Lower bounds from smaller clusters, for t μ⁺ μ⁻ μ⁻

Four point charges move in continuous three-dimensional space, with H = Σ pᵢ²/2mᵢ + Σᵢ<ⱼ qᵢqⱼ/rᵢⱼ and ħ = 1. Particles 1 to 4 are t, μ⁺, μ⁻, μ⁻, with charges +1, +1, −1, −1 and masses 26.58, 1, 1, 1 in muon masses, so that energies are in muonic hartree. Only Coulomb forces act, and nothing decays. E is the bottom of the spectrum, at zero total momentum, with identical particles symmetric in space. Labels such as 13 name groups of particles. Bound E by splitting H.

Bounds are rounded outwards (lower ones down, upper ones up). Gaps, and percentages of them, come from the printed numbers.

If H is split into pieces, E is at least the sum of their ground energies. An attraction −g/r with kinetic energy νk²/2, where the momentum k is conjugate to the separation, has the ground energy −g²/(2ν). An isolated pair has ν = 1/mᵢ + 1/mⱼ:
attracting pairs | g | ν | energy alone
13, 14 | 1 | 1/26.58 + 1 | −0.4819
23, 24 | 1 | 2 | −0.25

Drop the repulsions (12, 34) and divide each particle's kinetic energy equally among its attractions. Rounded down, the pairs get ν₁₃ = ν₁₄ = 0.5188; ν₂₃ = ν₂₄ = 1, so E ≥ −½[2 × 1/0.5188 + 2 × 1/1] ≥ −2.9276. Better, particle 1 gives 0.5 to 13 and 0.5 to 14; 2 gives 0.5 to 23 and 0.5 to 24; 3 gives 0.74 to 13 and 0.26 to 23; 4 gives 0.74 to 14 and 0.26 to 24. Then ν₁₃ = ν₁₄ = 0.7588; ν₂₃ = ν₂₄ = 0.76, and E ≥ −½[2 × 1/0.7588 + 2 × 1/0.76] ≥ −2.6337.

At zero total momentum p₁ can be eliminated, and any combination Σcₙpₙ with cⱼ − cᵢ = 1 (and c₁ = 0) is conjugate to the separation of i and j. A semidefinite program picks
k₁₃ = 0.266p₂ + p₃ + 0.074p₄, ν₁₃ = 0.851
k₁₄ = 0.266p₂ + 0.074p₃ + p₄, ν₁₄ = 0.851
k₂₃ = −0.622p₂ + 0.378p₃ − 0.099p₄, ν₂₃ = 1.185
k₂₄ = −0.622p₂ − 0.099p₃ + 0.378p₄, ν₂₄ = 1.185
To three decimals, Σνk² is 1.037p₂² + 1.037p₃² + 1.037p₄² + 0.075p₂·p₃ + 0.075p₂·p₄ + 0.075p₃·p₄, and twice the kinetic energy is 1.038p₂² + 1.038p₃² + 1.038p₄² + 0.075p₂·p₃ + 0.075p₂·p₄ + 0.075p₃·p₄. Unrounded, the latter minus the former is positive semidefinite. So E ≥ −½[2 × 1/0.851 + 2 × 1/1.185] ≥ −2.0190.

A triple can also keep part of a repulsion. Each takes a positive part of the kinetic form, which fixes its three ν (rounded here, with their shares of the isolated values; the rest of each is spent in triples that lack that pair). Its energy is at least inf (hφ)/φ for its Hamiltonian h and any φ > 0 (Barta). Here log φ is a polynomial of 255 terms in compactified distances, and Bernstein expansions verify the infimum. With optimized shares:
134: potential −0.62/r₁₃ − 0.62/r₁₄ + 0.67/r₃₄, with ν₁₃ = 0.5519 (53%), ν₁₄ = 0.5519 (53%), ν₃₄ = 0.7632 (38%). Its pair 13 alone would have −0.3483, and the triple is above −0.35221.
234: potential −0.36/r₂₃ − 0.36/r₂₄ + 0.33/r₃₄, with ν₂₃ = 0.6763 (34%), ν₂₄ = 0.6763 (34%), ν₃₄ = 0.0179 (0.90%). Its pair 23 alone would have −0.09582, and the triple is above −0.11903.
123 (and likewise 124): potential −0.38/r₁₃ − 0.64/r₂₃ + 0.5/r₁₂, with ν₁₃ = 0.4643 (45%), ν₂₃ = 1.0115 (51%), ν₁₂ = 0.1550 (15%). Its pair 23 alone would have −0.2025, and the triple is above −0.20427.
So E ≥ −0.35221 − 0.11903 − 2 × 0.20427 ≥ −0.8798.

Alternatively, keep all six forces. At each distance R of its nuclei, a hydrogen molecule's electrons lie above the clamped curve W(R), which includes 1/R and is bounded below separately. Let −ε(s) be the resulting lower bound on the nuclear motion sk²/2 + W, so that ε(0) = 1.1746. Let 3 and 4 play the molecule's electrons, with an inverse mass of at least a = 1, and keep only the relative motion of 1 and 2, whose inverse masses, rounded down, add up to ν = 1.03762. Scaling gives s = ν/a ≥ 1, and E ≥ −ε/a = −1.0118/1 ≥ −1.0118. Better, give a share θ of the whole potential to this molecule, with a = 0.9992, and the rest to a second, of opposite charges, in which 1 and 2 play the electrons, with inverse mass b = 0.03762. What is left lets the nuclei vibrate with s = (1.03762 − 2b)/a ≥ 0.96 and (2 − 2a)/b ≥ 0.042. So E ≥ −1.0118θ²/a − 1.1168(1 − θ)²/b, whose maximum, near θ = 0.967, is at least −0.9793. The value ε = 1.0118 isn't set by the well, but is all that is proved about W beyond R = 170.

From above, 200 correlated Gaussians give E ≤ −0.7676, in ball arithmetic. Relative to that energy:
pieces | E ≥ | gap | seconds
pairs, equal shares | −2.9276 | 281% | –
pairs, tuned shares | −2.6337 | 243% | –
pairs, mixed momenta | −2.0190 | 163% | 0.04
triples | −0.8798 | 15% | 78
one hydrogen molecule | −1.0118 | 32% | –
two hydrogen molecules | −0.9793 | 28% | –
Thus −0.8798 ≤ E ≤ −0.7676, from the row for triples. Triples close 91% of the gap that pairs leave.

The rest is uncertified. The triples' own trial energies add up to −0.8728, so up to about 6.2% of their gap comes from bounding them, and the rest from the splitting. With the repulsions dropped, the best triples would give about −1.95. In the Gaussian state the repulsion is 0.337 (12) and 0.356 (34), or 55% of the pairs' gap of 1.2514. Each triple's mean in that state exceeds its bound. The last column is the loss, relative to |E|, of the best splitting without that triple and its copies.
triple | mean | excess, over all copies | loss without it
134 | −0.32186 | 0.03035 | 28%
234 | −0.08604 | 0.03299 | 14%
123 (×2) | −0.17989 | 0.04876 | 63%

The relaxations' optimal ⟨1/r⟩, beside the Gaussian state's:
pairs | coupling | pairs' optimum | triples' optimum | Gaussians
12 | +1 | dropped | 0.30 | 0.337
13, 14 | −1 | 1.18 | 0.70 | 0.700
23, 24 | −1 | 0.844 | 0.45 | 0.414
34 | +1 | dropped | 0.27 | 0.356